Conditions for an energy difference from 2-RDM bounds: 10 electrons in 7 orbitals of NO⁻ at 2.35 Å

NO⁻, with its nuclei 2.35 Å apart along z. We keep 10 electrons in 7 localized ROHF/cc-pVDZ orbitals of the triplet, and freeze the other 6. Filled in the mean field: 1 = s(O), 2 = px(O), 3 = py(O), 4 = σ(N–O). Half filled: 5 = px(N), 6 = py(N). Empty: 7 = σ*(N–O).

H = Σ h_pq E_pq + ½ Σ (pq|rs)(E_pq E_rs − δ_qr E_ps), where E_pq = a_p†a_q + b_p†b_q, and a and b annihilate up and down electrons. Our bounds are for this finite model, defined by these rounded integrals, with h_pq = h_qp, (pq|rs) = (qp|rs) = (rs|pq) and all others zero. Repulsion integrals under 2 were replaced by their mean field. All energies are in millihartree.
h11 = −5494, h22 = −4795, h33 = −4795, h44 = −3584, h55 = −3059, h66 = −3059, h77 = −4560, h14 = −97, h17 = 133, h25 = 66, h36 = 66, h47 = 630
(11|11) = 794, (11|22) = 754, (11|33) = 754, (11|44) = 344, (11|55) = 216, (11|66) = 216, (11|77) = 659, (22|22) = 775, (22|33) = 698, (22|44) = 334, (22|55) = 217, (22|66) = 216, (22|77) = 614, (33|33) = 775, (33|44) = 334, (33|55) = 216, (33|66) = 217, (33|77) = 614, (44|44) = 528, (44|55) = 507, (44|66) = 507, (44|77) = 426, (55|55) = 673, (55|66) = 605, (55|77) = 327, (66|66) = 673, (66|77) = 327, (77|77) = 634
(12|12) = 154, (13|13) = 154, (14|14) = 28, (17|17) = 122, (23|23) = 38, (24|24) = 8, (27|27) = 32, (34|34) = 8, (37|37) = 32, (45|45) = 28, (46|46) = 28, (47|47) = 156, (56|56) = 34, (57|57) = 10, (67|67) = 10
(11|14) = −6, (11|17) = 13, (11|25) = −22, (11|36) = −22, (11|47) = −199, (22|14) = 2, (22|17) = −5, (22|25) = −23, (22|36) = −20, (22|47) = −178, (33|14) = 2, (33|17) = −5, (33|25) = −20, (33|36) = −23, (33|47) = −178, (44|14) = 16, (44|17) = −40, (44|25) = 5, (44|36) = 5, (44|47) = 90, (55|14) = 7, (55|17) = −31, (55|25) = 13, (55|36) = 11, (55|47) = 160, (66|14) = 7, (66|17) = −31, (66|25) = 11, (66|36) = 13, (66|47) = 160, (77|14) = 9, (77|17) = −20, (77|25) = −13, (77|36) = −13, (77|47) = −117
(12|15) = −7, (12|24) = 3, (12|27) = −7, (12|45) = 4, (13|16) = −7, (13|34) = 3, (13|37) = −7, (13|46) = 4, (14|17) = −58, (14|47) = −2, (17|25) = −2, (17|36) = −2, (17|47) = −6, (23|26) = −2, (23|35) = −2, (24|27) = −15, (24|45) = 2, (24|57) = 2, (25|47) = 12, (34|37) = −15, (34|46) = 2, (34|67) = 2, (36|47) = 12, (45|57) = 16, (46|67) = 16

Let Δ be the energy of the lowest doublet with 9 electrons less that of the lowest triplet with 10, which is an ionization energy within these orbitals. The difference of two lower bounds only estimates Δ. A rigorous window takes each lower bound against the other state's upper bound, so its width is the sum of the two gaps. Which conditions narrow it? The variational 2-RDM (two-electron reduced density matrix) lower bound, or bootstrap, is a semidefinite program. Its unknowns are the one- and two-body moments (expectation values), and it minimizes ⟨H⟩ under conditions that the true state meets. The moments that it finds, the minimizer, need not be those of any state. They can be taken real, and averaged over spin rotations and the changes of orbitals' signs that leave H unchanged. For an open shell, averaging over rotations makes the program smaller but the bound weaker. We start with the sum rules ⟨N⟩ = 10, ⟨E_pq N⟩ = 10⟨E_pq⟩ and ⟨S²⟩ = 2 for the triplet, or ⟨N⟩ = 9, ⟨E_pq N⟩ = 9⟨E_pq⟩ and ⟨S²⟩ = ¾ for the doublet, and with ⟨O†O⟩ ≥ 0 for every O that removes two electrons (the P condition), adds two (Q) or moves one (G). At each step we try further conditions, going on to larger ones, up to a limit, if none gains much. We shortlist them by their results, and from that list keep for both states the cheapest that narrows the window at least half as much as the best. Where a cost differs between the states we give the larger.

For orbital 1, say, α1 = a1†a1, β1 = b1†b1, α1′ = 1 − α1, n1 = E11, m1 = 2 − n1, q1 = n1 − 1, S1 is its spin, and z1, s1 and d1 project on zero, single and double occupation. Numbers are computed in floating point unless they are called proved. Proved bounds are rounded outwards. Unproved energies and gains can be off by 1 in their last digit, as we round them so that they add up. Working uses the printed numbers, an expectation value given without working uses the unrounded moments, and a 0 may be a small number rounded.

The upper bounds come from trial states. Their main configurations are given as the number of electrons in each orbital, with their weights rounded down.
With 10 electrons, the lowest triplet eigenvector is at −23427.743, with 2222110 70.0%, 2221111 12.9%, 2220112 6.8%, 2121211 2.7%, 2211121 2.7%, 2122210 1.8%.
With 9 electrons, an equal mixture of the two degenerate lowest doublet eigenvectors is at −23451.489, with 2211111 24.5%, 2121111 24.5%, 2212110 19.6%, 2122110 19.6%, 2210112 5.1%, 2120112 5.1%.
They put Δ at −23.746.

Step 1. P, Q and G leave gaps of 50.404 and 10.096. So the difference of the two lower bounds has an error of +40.308, and the window on Δ has width 60.500.

We look at the triplet. We show a few of the moments, rounded, in units of 10⁻³. We mostly pick ones that differ a lot from the trial state's, or that a test below depends on.
moment | meaning | trial state | minimizer
m2 | holes in px(O) | 51 | 367
n7 | electrons in σ*(N–O) | 340 | 903
q5 | excess electrons in px(N) | 46 | 149
m4n7 | holes in σ(N–O) times electrons in σ*(N–O) | 462 | 783
q5q6 | excess electrons in px(N) times excess electrons in py(N) | 0 | −72
E74 | an electron from σ(N–O) to σ*(N–O) | −238 | −324
E74n7 | an electron from σ(N–O) to σ*(N–O), times electrons in σ*(N–O) | 79 | −43
Against the trial state, the minimizer changes the terms of H that move no electrons by +23.66. Among the others, it saves most on moving an electron from σ(N–O) to σ*(N–O) (−96.15).

To find the numbered tests, we scan thousands of simple inequalities at the minimizer, and pick a few that it breaks, favouring short ones with a large estimated gain.

Erdahl's T1 condition is ⟨O†O + OO†⟩ ≥ 0 for any sum O of products of three annihilators. The three-body terms cancel.
(1) This tests the amplitude for moving an electron from σ(N–O) to σ*(N–O) with the T1 operators u = a4a7b7 and v = a4b4a7, writing (u,v) for ⟨u†v + vu†⟩.
(u,u) = ⟨α4α7β7 + α4′α7′β7′⟩ = ⟨½ m4 + d7 − ½ m4n7⟩ = ½(464) + 175 − ½(783) = 15.5
(v,v) = ⟨α4β4α7 + α4′β4′α7′⟩ = ⟨½ n7 + z4 − ½ m4n7⟩ = ½(903) + 74 − ½(783) = 134
(u,v) = ⟨b7†b4α4′ − b7†b4α7⟩ = ⟨−½ E74n7 + ½ E74m4⟩ = −½(−43) + ½(147) = 95
For O = 3u − 2v, (O,O) = 9(15.5) + 4(134) − 12(95) = −464.5, which is impossible. The trial state gives 101.

(2) X = q5 + q6, the electrons in px(N) and py(N) less 2, takes integer values, so X² ≥ X.
⟨X⟩ = ⟨q5 + q6⟩ = 149 + 149 = 298
⟨X²⟩ = ⟨2 − s5 − s6 + 2 q5q6⟩ = 2000 − 845 − 845 + 2(−72) = 166
⟨½X(X − 1)⟩ = ½(166) − ½(298) = −66, which is impossible. The trial state gives 1.1.

We look at the doublet. The unit is now 10⁻⁴.
moment | meaning | trial state | minimizer
q4 | excess electrons in σ(N–O) | 2949 | 3600
q4q7 | excess electrons in σ(N–O) times excess electrons in σ*(N–O) | −5017 | −5252
S2·S3 | spin correlation of px(O) and py(O) | −1 | 224
S4·S7 | spin correlation of σ(N–O) and σ*(N–O) | −1193 | −2274
E74 | an electron from σ(N–O) to σ*(N–O) | −2150 | −3084
Against the trial state, the minimizer changes the terms of H that move no electrons by +65.91. Among the others, it saves most on moving an electron from σ(N–O) to σ*(N–O) (−70.51).

(3) X = q4 + q7, the electrons in σ(N–O) and σ*(N–O) less 2, takes integer values, so X² ≥ X.
⟨X⟩ = ⟨q4 + q7⟩ = 3600 + (−2454) = 1146
⟨X²⟩ = ⟨2 − s4 − s7 + 2 q4q7⟩ = 20000 − 4452 − 4518 + 2(−5252) = 526
⟨½X(X − 1)⟩ = ½(526) − ½(1146) = −310, which is impossible. The trial state gives 5.8.

T2 is like T1, but for products of a creator followed by two annihilators. T2′ extends T2 by letting each of its two squares add its own single annihilators, on any of the same orbitals, to O. Braces limit O to some orbitals. Three sets in braces give the orbitals for each of O's three factors. Doublet or quartet limits O to that spin. We can ask that a few orbitals have a positive reduced density matrix, with only the electron numbers and spins that the other orbitals can complete. Its higher moments are new unknowns, shared with any other condition on those orbitals.
A condition's cost is its number of Lagrange multipliers: one for an equation or inequality, and r(r + 1)/2 for each spin block with r rows, which makes 3724 for P, Q and G. Its gain is the rise in the bound when we add it and solve again.
To search for good orbitals for a type of condition, we estimate the gains of many choices for one state, solve with up to three of the most promising, and list the best for that state. Other candidates may just take the orbitals of a numbered test. In all we solve with 41 conditions, and list 12. From a long list like this one we also drop some at random, but never the best of all for that state.
condition | cost | triplet's gain | doublet's gain | error | width
(2) alone | 1 | 1.794 | 0.000 | +38.514 | 58.706
(3) alone | 1 | 0.363 | 0.442 | +40.387 | 59.695
T1 on {4,7} | 3 | 0.171 | 0.209 | +40.346 | 60.120
density matrix of {5,6} | 15 | 1.794 | 0.000 | +38.514 | 58.706
T2 on {2,6} | 39 | 0.061 | 0.025 | +40.272 | 60.414
quartet T2 on {1,3,4} | 45 | 0.007 | 0.000 | +40.301 | 60.493
density matrices of {2,5,6} and {3,5,7} | 208 | 2.380 | 0.242 | +38.170 | 57.878
density matrices of {2,5,6}, {3,4,5}, {3,5,6} and {3,5,7} | 416 | 2.999 | 0.349 | +37.658 | 57.152
T2′ on {2,3,5,6}†{4,7}{4,7} | 416 | 0.465 | 1.627 | +41.470 | 58.408
density matrix of {2,4,5,7} | 847 | 4.822 | 3.185 | +38.671 | 52.493
density matrices of {2,4,5,7} and {3,4,6,7} | 1694 | 8.775 | 5.713 | +37.246 | 46.012
T2 on {2,3,4,5,6}†{4,7}{2,3,4,5,7} | 3870 | 2.070 | 3.696 | +41.934 | 54.734
We keep the density matrix of {2,4,5,7}, and the gaps become 45.582 and 6.911.

Step 2. The triplet has the larger gap. The unit is now 10⁻³.
moment | meaning | trial state | minimizer
m3 | holes in py(O) | 51 | 534
q6 | excess electrons in py(N) | 46 | 166
q5q6 | excess electrons in px(N) times excess electrons in py(N) | 0 | −79
S3·S6 | spin correlation of py(O) and py(N) | 0 | −247
E74 | an electron from σ(N–O) to σ*(N–O) | −238 | −309

The negative eigenvalues of the whole T1 matrix, over spin orbitals, add up to −193 in those units, with most weight on products of the orbitals 367 (23%), 347 (21%), 346 (12%) and 467 (10%). Those of T2 add up to −1693, led by 4†47 (5%), 4†46 (4%), 6†37 (4%) and 3†56 (3%).

(4) X = q5 + q6 − 2 m1 takes integer values, so X² ≥ X.
⟨X⟩ = ⟨q5 + q6 − 2 m1⟩ = 136 + 166 − 2(3) = 296
⟨X²⟩ = ⟨2 + 4 m1 + 8 z1 − s5 − s6 − 4 m1q5 − 4 m1q6 + 2 q5q6⟩ = 2000 + 4(3) + 8(0) − 860 − 818 − 4(0) − 4(1) + 2(−79) = 172
⟨½X(X − 1)⟩ = ½(172) − ½(296) = −62, which is impossible. The trial state gives 24.4.

We solve with 28 conditions, and list 10.
condition | cost | triplet's gain | doublet's gain | error | width
T2 on {2}†{4,6}{3,4,6} | 42 | 0.085 | 0.000 | +38.586 | 52.408
quartet T2 on {1,4,7} | 45 | 0.020 | 0.003 | +38.654 | 52.470
T2′ on {2}†{6}{3,6} | 46 | 0.050 | 0.000 | +38.621 | 52.443
density matrix of {1,5,6} | 104 | 1.896 | 0.004 | +36.779 | 50.593
T1 on {3,4,6,7} | 220 | 0.555 | 1.423 | +39.539 | 50.515
T2′ on {3,6}†{3,6}{4,7} | 336 | 0.697 | 0.723 | +38.697 | 51.073
density matrix of {4,5,6,7} | 847 | 34.276 | 1.712 | +6.107 | 16.505
T1 on {3,4,5,6,7} | 875 | 0.591 | 1.572 | +39.652 | 50.330
quartet T2 on {3,4,5,6,7} | 1275 | 0.268 | 0.627 | +39.030 | 51.598
T2 on {3,4,6}†{3,4,6,7}{3,4,6,7} | 1347 | 0.928 | 1.239 | +38.982 | 50.326
We keep the density matrix of {4,5,6,7}, and the gaps become 11.306 and 5.199.

Step 3. The triplet has the larger gap. The unit is now 10⁻⁴.
moment | meaning | trial state | minimizer
m3 | holes in py(O) | 511 | 4927
m3n7 | holes in py(O) times electrons in σ*(N–O) | 382 | 5514
S3·S6 | spin correlation of py(O) and py(N) | 0 | −3106
E63 | an electron from py(O) to py(N) | 1526 | 2442
E74 | an electron from σ(N–O) to σ*(N–O) | −2385 | −3492

(5) This tests the amplitude for moving an electron from py(O) to py(N) with the T2 operators u = b2†a6b6, v = b5†a6b6 and w = b2†b3a6.
(u,u) = ⟨β2′α6β6 + β2α6′β6′⟩ = ⟨½ − ½ q6 − ½ s6 + ½ m2q6⟩ = 46
(v,v) = ⟨β5′α6β6 + β5α6′β6′⟩ = ⟨½ − ½ s6 − ½ q5q6⟩ = 492
(w,w) = ⟨β2′β3α6 + β2β3′α6′⟩ = ⟨¼ m2 + ¼ m3 − ¼ m2m3 + ¼ m2q6 − ¼ m3q6 − ⅓ S2·S3 + ⅓ S2·S6 − ⅓ S3·S6⟩ = 2318
(u,v) = ⟨b5†b2 − b5†b2α6 − b5†b2β6⟩ = ⟨−½ E52q6⟩ = 251
(u,w) = ⟨b6†b3 − b6†b3β2′ − b6†b3α6⟩ = ⟨½ E63 − ½ E63n6 − ⅙ E63m2 − ⅙ E62E23⟩ = 520
(v,w) = ⟨−b2†b6†b5b3⟩ = ⟨−⅙ E23E65 + ⅙ E63E25⟩ = 425
For O = 11u − 3v − 2w, (O,O) = 121(46) + 9(492) + 4(2318) − 66(251) − 44(520) + 12(425) = −15080, which is impossible. The trial state gives 6074. Mixing in 15080/21154 ≈ 71% of the trial state would repair it, so alone it can close at most that much of the gap.

(6) An odd number of electrons in py(O), σ(N–O), py(N) and σ*(N–O) leaves a net spin. With Y = m3 + m4 − q6 − n7 and T = S3 − S4 + S6 − S7, Y + 2Tz is odd, so its square is at least 1, and averaging over rotations gives 3Y² + 4T² ≥ 3.
⟨Y²⟩ = ⟨1 + m3 + m4 + n7 + 2 z3 + 2 z4 − s6 + 2 d7 + 2 m3m4 − 2 m3q6 − 2 m3n7 − 2 m4q6 − 2 m4n7 + 2 q6n7⟩ = 1235
⟨T²⟩ = ⟨¾ s3 + ¾ s4 + ¾ s6 + ¾ s7 − 2 S3·S4 + 2 S3·S6 − 2 S3·S7 − 2 S4·S6 + 2 S4·S7 − 2 S6·S7⟩ = 5712
⟨3Y² + 4T² − 3⟩ = 3(1235) + 4(5712) − 30000 = −3447, which is impossible. The trial state gives 10952. So alone it can close at most 3447/14399 ≈ 24% of the gap.

We solve with 13 conditions, and list 9.
condition | cost | triplet's gain | doublet's gain | error | width
(6) alone | 1 | 0.083 | 0.000 | +6.024 | 16.422
(5) alone | 1 | 0.208 | 0.000 | +5.899 | 16.297
T2 on {2,5}†{6}{3,6} | 24 | 0.305 | 0.121 | +5.923 | 16.079
T2′ on {2,3,5,6}†{5,6}{5,6} | 310 | 0.574 | 0.142 | +5.675 | 15.789
density matrices of {2,3,6}, {3,5,6} and {3,6,7} | 312 | 2.489 | 0.701 | +4.319 | 13.315
T2 on {3,5,6} | 423 | 0.346 | 0.020 | +5.781 | 16.139
T2 on {3,6,7} | 423 | 0.094 | 0.177 | +6.190 | 16.234
T2 on {2,3,5,6}†{3,6}{5,6} | 484 | 0.669 | 0.421 | +5.859 | 15.415
density matrix of {3,4,6,7} | 847 | 3.868 | 2.498 | +4.737 | 10.139
We keep the density matrices of {2,3,6}, {3,5,6} and {3,6,7}, and the gaps become 8.817 and 4.498.

Step 4. The triplet has the larger gap.
moment | meaning | trial state | minimizer
n7 | electrons in σ*(N–O) | 3402 | 7819
q6 | excess electrons in py(N) | 456 | 655
S3·S6 | spin correlation of py(O) and py(N) | 0 | −1577
E74 | an electron from σ(N–O) to σ*(N–O) | −2385 | −3431
E52q6 | an electron from px(O) to px(N), times excess electrons in py(N) | 12 | −614

(7) This tests the amplitude for moving an electron from px(O) to px(N) with the T2 operators u = b2†a6b6 and v = b5†a6b6.
(u,u) = ⟨β2′α6β6 + β2α6′β6′⟩ = ⟨½ − ½ q6 − ½ s6 + ½ m2q6⟩ = 5000 − ½(655) − ½(9193) + ½(−30) = 61
(v,v) = ⟨β5′α6β6 + β5α6′β6′⟩ = ⟨½ − ½ s6 − ½ q5q6⟩ = 5000 − ½(9193) − ½(−92) = 449.5
(u,v) = ⟨b5†b2 − b5†b2α6 − b5†b2β6⟩ = ⟨−½ E52q6⟩ = −½(−614) = 307
For O = 2u − v, (O,O) = 4(61) + 449.5 − 4(307) = −534.5, which is impossible. The trial state gives 279. So alone it can close at most 534.5/813.5 ≈ 66% of the gap.

We solve with 24 conditions, and list 10.
condition | cost | triplet's gain | doublet's gain | error | width
(7) alone | 1 | 0.122 | 0.000 | +4.197 | 13.193
T2 on {2,5}†{6}{6} | 3 | 0.127 | 0.000 | +4.192 | 13.188
T2′ on {2,5}†{6}{3,6} | 108 | 0.273 | 0.083 | +4.129 | 12.959
T1 on {1,3,4,6,7} | 875 | 0.585 | 0.952 | +4.686 | 11.778
quartet T2 on {1,2,4,5,7} | 1275 | 0.107 | 0.009 | +4.221 | 13.199
T1 on {2,3,4,5,6,7} | 2695 | 0.651 | 1.751 | +5.419 | 10.913
T2′ on {2,3,5,6} | 2928 | 0.600 | 0.773 | +4.492 | 11.942
quartet T2 on {1,2,4,5,6,7} | 4095 | 0.143 | 0.012 | +4.188 | 13.160
quartet T2 on {1,3,4,5,7}†{1,3,4,5,6,7}{2,3,4,5,6,7} | 5565 | 0.137 | 0.042 | +4.224 | 13.136
all of T1 | 6958 | 0.692 | 1.872 | +5.499 | 10.751
We keep T1 on {1,3,4,6,7}, and the gaps become 8.232 and 3.546.

Step 5. The triplet has the larger gap.
moment | meaning | trial state | minimizer
n7 | electrons in σ*(N–O) | 3402 | 7535
q6 | excess electrons in py(N) | 456 | 677
S2·S5 | spin correlation of px(O) and px(N) | 0 | −1401
E74 | an electron from σ(N–O) to σ*(N–O) | −2385 | −3363
E52q6 | an electron from px(O) to px(N), times excess electrons in py(N) | 12 | −616

(8) This tests the amplitude for moving an electron from px(O) to px(N) with the T2 operators u = b2†a6b6, v = b5†a6b6 and w = b3†a5b6.
(u,u) = ⟨β2′α6β6 + β2α6′β6′⟩ = ⟨½ − ½ q6 − ½ s6 + ½ m2q6⟩ = 54
(v,v) = ⟨β5′α6β6 + β5α6′β6′⟩ = ⟨½ − ½ s6 − ½ q5q6⟩ = 456
(w,w) = ⟨β3′α5β6 + β3α5′β6′⟩ = ⟨¼ − ¼ q5 − ¼ q6 + ¼ m3q5 + ¼ m3q6 + ¼ q5q6 + ⅓ S3·S5 − ⅓ S3·S6 − ⅓ S5·S6⟩ = 1802
(u,v) = ⟨b5†b2 − b5†b2α6 − b5†b2β6⟩ = ⟨−½ E52q6⟩ = 308
(u,w) = ⟨−a6†b3†b2a5⟩ = ⟨−⅓ E32E65 − ⅙ E62E35⟩ = −171
(v,w) = ⟨−a5†b5†b3a6⟩ = ⟨−½ E53E56⟩ = 3
For O = 16u − 8v + w, (O,O) = 256(54) + 64(456) + 1802 − 256(308) + 32(−171) − 16(3) = −39558, which is impossible. The trial state gives 19446.

We solve with 11 conditions, and list 6.
condition | cost | triplet's gain | doublet's gain | error | width
density matrix of {2,3,5,6} | 847 | 2.187 | 1.309 | +3.808 | 8.282
T2 on {2,3,5,6}†{2,5}{2,3,5,6} | 1386 | 0.424 | 0.758 | +5.020 | 10.596
T2 on {2,3,5,6} | 2380 | 0.581 | 0.843 | +4.948 | 10.354
quartet T2 on {1,2,3,4,6,7} | 4095 | 0.141 | 0.030 | +4.575 | 11.607
T2 on {3,4,5,6,7}†{2,5}{3,4,5,6,7} | 5595 | 0.217 | 1.173 | +5.642 | 10.388
T2′ on {2,3,5,6,7}†{4,5,7}{2,3,5,6} | 9668 | 1.560 | 1.248 | +4.374 | 8.970
We keep the density matrix of {2,3,5,6}, and the gaps become 6.045 and 2.237.

In one more step we find no promising test that differs much from the earlier ones. We solve with 8 conditions, but the one that we would keep narrows the window by only 10%. We stop without it.

For comparison, P, Q and G would leave 49.752 and 5.527 with all of T1 at a cost of 6958, or 39.270 and 0.979 with all of T2′ at a cost of 74781.

For the member of the multiplet with Sz = S, which S₊ annihilates, instead of the average over rotations, P, Q and G alone would cost 10675 and leave an energy gap of 35.558 for the triplet and 6.716 for the doublet.

For the conditions that we kept, the Lagrange multipliers write H as a constant plus terms with nonnegative expectation values (a sum-of-squares certificate, too long to print). Rounding them and the trial states, checking in exact arithmetic and rounding the result outwards proves −23433.788 ≤ E(triplet) ≤ −23427.743 and −23453.726 ≤ E(doublet) ≤ −23451.489.
So −25.983 ≤ Δ ≤ −17.701.